Is there a complete gap above band 1 of a tetragonal lattice with space group P422?

An atom in the infinite continuum has H = −∇² + V with

V = cos z − 0.4 (cos x + cos y) + 0.8 (sin 2x sin y sin z − sin x sin 2y sin z).

The coordinates are the phases bᵢ·r of the cell's reciprocal basis, so ∇² = ∂x² + ∂y² + 0.75∂z², with energies in units of ħ²b₁²/2m. Reciprocal vectors G = (h, j, l) have integer entries, and |G|² = h² + j² + 0.75l². Bound Δ = min E₂(k) − max E₁(k), over the whole Brillouin zone of the primitive cell.

Bounds are rounded outwards (lower ones down, upper ones up), and squared distances are rounded up. Percentages and bounds on Δ come from the printed numbers, unless marked “before rounding” or “by slope”.

Term by term V ≥ −(1×1 + 0.4×2 + 0.8×2) = −3.4, and subdividing the cell proves V ≥ v = −1.81. Treated as separate oscillators (uncertified), the wells give Δ ≈ 0.89.

well at (in units of π) | per primitive cell | V | curvatures κ | quanta √(2κ) | lowest level
(0, 0, 1) | 1 | −1.80 | 0.400, 0.400, 0.750 | 0.894, 0.894, 1.22 | −0.30
(0.63, 0.25, 0.73) | 8 | −1.65 | 0.894, 1.62, 3.06 | 1.34, 1.80, 2.47 | 1.16

Symmetry and time reversal leave 1/16 of the zone, a polyhedron with corners Γ = (0, 0, 0), Z = (0, 0, 1/2), X = (1/2, 0, 0), R = (1/2, 0, 1/2), M = (1/2, 1/2, 0) and A = (1/2, 1/2, 1/2), where |k|² ≤ 11/16. Plane waves up to a cutoff give upper bounds. On the rest H(k) ≥ d(G) = (|G| − |k|max)² − 1.81. If every d exceeds 0.5, subtracting Σ V|G⟩⟨G|V/(d − 0.5) over them (Schur) gives a lower matrix, whose levels below 0.5 are lower bounds at every k. Where a coarse search puts the edges, the two matrices give:

G² up to | waves | least d | E₁ at A | E₂ at X
3 | 29 | (√4 − 0.829)² − 1.81 ≈ −0.4 | ≤ −0.311, no lower bound | ≤ −0.074, no lower bound
5.75 | 81 | (√6.75 − 0.829)² − 1.81 ≈ 1.3 | [−0.402, −0.372] | [−0.142, −0.110]
9.75 | 147 | (√10 − 0.829)² − 1.81 ≈ 3.6 | [−0.3838, −0.3779] | [−0.1214, −0.1160]
14.75 | 277 | (√15.75 − 0.829)² − 1.81 ≈ 8.0 | [−0.38099, −0.38055] | [−0.11850, −0.11836]

With 277 waves, the symmetry points and corners show that Δ ≤ −0.118 + 0.381 = 0.263:

k | levels for V = 0 | E₁ | E₂
Γ | 0, 3/4 (×2) | [−0.612, −0.611] | [0.433, 0.434]
Z | 3/16 (×2) | [−0.600, −0.599] | [0.287, 0.289]
X | 1/4 (×2) | [−0.504, −0.503] | [−0.119, −0.118]
R | 7/16 (×4) | [−0.491, −0.490] | [−0.106, −0.105]
M | 1/2 (×4) | [−0.394, −0.393] | [−0.015, −0.014]
A | 11/16 (×8) | [−0.381, −0.380] | [−0.002, −0.001]

In between, use that H(k) − |k|² is affine in k. Cut the domain into eight cells and freeze the lowest state of each centre. Its energy is at least E₁ and convex in k, so the corners prove E₁ ≤ −0.238:

corners (worst 6 cells) | top Ritz value there
(1/4, 1/4, 1/4), X, M, A | −0.454, −0.416, −0.303, −0.238
(1/4, 1/4, 1/4), X, R, A | −0.455, −0.411, −0.439, −0.245
(1/4, 1/4, 1/4), (1/4, 1/4, 1/2), R, A | −0.469, −0.489, −0.429, −0.267
(1/4, 1/4, 0), X, M, (1/4, 1/4, 1/4) | −0.502, −0.442, −0.280, −0.475
Γ, X, R, (1/4, 1/4, 1/4) | −0.532, −0.422, −0.357, −0.499
Γ, Z, R, (1/4, 1/4, 1/4) | −0.528, −0.557, −0.363, −0.500

For E₂, cut the domain afresh, and in each cell add to the lower matrix a large multiple of the projector on the centre's lowest state. That has rank one, so the least eigenvalue μ is still at most E₂. For any point c, μ − |k − c|² is concave in k, so its least value at the corners bounds the whole cell. With rounded entries this gives E₂ ≥ −0.219:

corners (worst 6 cells) | μ there | c | squared distance to c | least difference
Γ, X, R, (1/4, 1/4, 1/4) | 0.369, −0.175, −0.165, 0.100 | (0.5, 0, 0.24) | 0.294, 0.044, 0.051, 0.126 | −0.219
(1/4, 1/4, 1/4), X, M, A | 0.057, −0.129, −0.078, −0.068 | (0.5, 0.22, 0.22) | 0.065, 0.085, 0.115, 0.138 | −0.214
(1/4, 1/4, 1/4), Z, R, A | 0.107, 0.282, −0.162, −0.130 | (0.5, 0.22, 0.5) | 0.111, 0.299, 0.049, 0.079 | −0.211
Γ, Z, R, (1/4, 1/4, 1/4) | 0.374, 0.258, −0.201, 0.106 | R | 0.438, 0.250, 0, 0.172 | −0.201
(1/4, 1/4, 0), X, M, (1/4, 1/4, 1/4) | 0.090, −0.151, −0.113, 0.096 | (0.5, 0.21, 0) | 0.065, 0.045, 0.085, 0.111 | −0.198
Γ, X, (1/4, 1/4, 0), (1/4, 1/4, 1/4) | 0.405, −0.196, 0.102, 0.108 | X | 0.250, 0, 0.125, 0.172 | −0.196

Conversely, E₁ ≥ −0.38099 at A and E₂ ≤ −0.11836 at X, so Δ ≤ 0.26263. The slack is the distance to that, as a share of its size. Now bisect the worst cell repeatedly, each half keeping its parent's bound if that is better. Here the corner values and distances aren't rounded. For comparison, the last column uses only that √(E + 1.81) has slope at most 1 in k, with at least as many cells.

cells | max E₁ ≤ | min E₂ ≥ | Δ ≥ | slack | time | Δ ≥, by slope
3 + 3 | −0.165 | −0.250 | −0.085 | 132% | 0.7 s | −1.851
8 + 8 | −0.238 | −0.217 | 0.021 | 92% | 2.0 s | −1.310
40 + 40 | −0.356 | −0.144 | 0.212 | 19% | 10 s | −0.595
200 + 200 | −0.38050 | −0.11877 | 0.26173 | 0.34% | 49 s | −0.154

So 0.26173 ≤ Δ ≤ 0.26263, and the gap is complete. Before rounding, the cutoff's uncertainty in the two levels behind the upper bound makes up 63% of this interval. The cells that could still hold the edges are too spread out to locate them. The oscillator estimate is about 3.4 times the gap.

The same proof at other depths gives:

V scaled by | max E₁ | min E₂ | Δ
0.25 | [0.449, 0.450] | [0.251, 0.253] | [−0.199, −0.196]
0.5 | [0.187, 0.190] | [0.173, 0.176] | [−0.017, −0.011]
0.75 | [−0.090, −0.089] | [0.044, 0.046] | [0.133, 0.136]
1 | [−0.38099, −0.38050] | [−0.11877, −0.11836] | [0.26173, 0.26263]

The gap opens between 0.5 and 0.75 times this depth.